7 repelling beads joined by 11 springs

Classical beads a to g move in a plane. Each of the springs ab, ad, bc, bd, be, cd, cf, cg, de, ef, eg has the energy r²/2, and each of the 21 pairs of beads adds −ln r, r being their distance. Springs can cross. Enclose the lowest energy E₀.

Bounds are rounded outwards (lower ones down, upper ones up), the best c down, and energies in other dimensions up. Unless stated otherwise, gaps come from the printed bounds.

For any w > 0, −ln r ≥ m(w) − wr²/2 with m = (1 + ln w)/2, and equality at w = 1/r². Giving each pair a weight w leaves Σ m(w) plus a quadratic form in the positions, with the matrix Ω = L − L(w), where L is the springs' graph Laplacian and L(w) that of the weights. So Ω ⪰ 0 proves E₀ ≥ Σ m(w).

Equal weights. The degrees are 2, 4, 4, 4, 4, 2, 2, and det(λ − L) = λ(λ − 2)(λ − 4)(λ − 5)(λ³ − 11λ² + 34λ − 28). Its lowest nonzero root, 1.3187, must cover the eigenvalue 7w of L(w), so w = 0.1883 (rounded down) and E₀ ≥ −7.04.

Paths. There are 11, 8, 2 pairs at graph distances D = 1, 2, 3. Try w = c/D². By Cauchy–Schwarz a pair's r² is at most D times the sum of r² along a shortest path, so it loads each spring there by c/D, shared equally among such paths. The loads, divided by c, are
bc be cd cf cg de ef eg: 1 + (7/4)/2 + (1/2)/3 = 2.0417
ab ad: 1 + 1/2 + 1/3 = 1.8333
bd: 1
Loads up to 1 keep Ω ⪰ 0, so c ≈ 0.4898. The unrounded c gives m ≈ 0.1431, −0.5500, −0.9555 and E₀ ≥ −4.74. Testing Ω directly allows c = 0.55, for −3.52.

Free weights. E is convex in the Gram matrix of the beads, so its minimum in 6 dimensions is easy to find, and its unrounded distances give the best w, here rounded down.
pairs | D | r | w | m | r in 2D
ab ad | 1 | 1.380 | 0.524 | 0.1769 | 1.38
bc be cd de | 1 | 1.452 | 0.474 | 0.1267 | 1.33–1.56
bd | 1 | 0.790 | 1.6 | 0.7350 | 0.76
cf cg ef eg | 1 | 1.426 | 0.491 | 0.1443 | 1.16–1.67
ac ae | 2 | 2.672 | 0.14 | −0.4831 | 2.68
bf bg df dg | 2 | 2.487 | 0.161 | −0.4132 | 2.46–2.70
ce | 2 | 1.019 | 0.963 | 0.4811 | 0.87
fg | 2 | 1.795 | 0.31 | −0.0856 | 1.64
af ag | 3 | 3.717 | 0.0723 | −0.8135 | 3.83
Ω has the diagonal 0.527, 0.606, 0.967, 0.606, 0.967, 0.314, 0.314, and exact elimination finds only the positive pivots 0.527, 0.176, 0.02, 0.004, 0.006, 0.002. So E₀ ≥ −1.68. Weights of 14 digits (<0.01 s) give −1.66, and with the best of 150 descents in 2D,
−1.66 ≤ E₀ ≤ −1.45.

Relative to the spring energy, which the virial theorem fixes at 10.5, the gap is 53% with equal weights, 31% with paths, 20% with the best c and 2.0% with free weights. The relaxed optimum spans 4 dimensions (numerically), with Σx² = 10.7, 1.61, 0.519, 0.312 along its principal axes. The trial has Σx² = 11.6, 2.01. Of the gap, from unrounded values, 2.9% is the quadratic form Ω, and the tangents lose 97.1%, led by the rows of cf (61.6%), bc (12.3%) and ce (10.6%). The best energies found in 1D (0.35) and in 3D (−1.64) obey the same bound.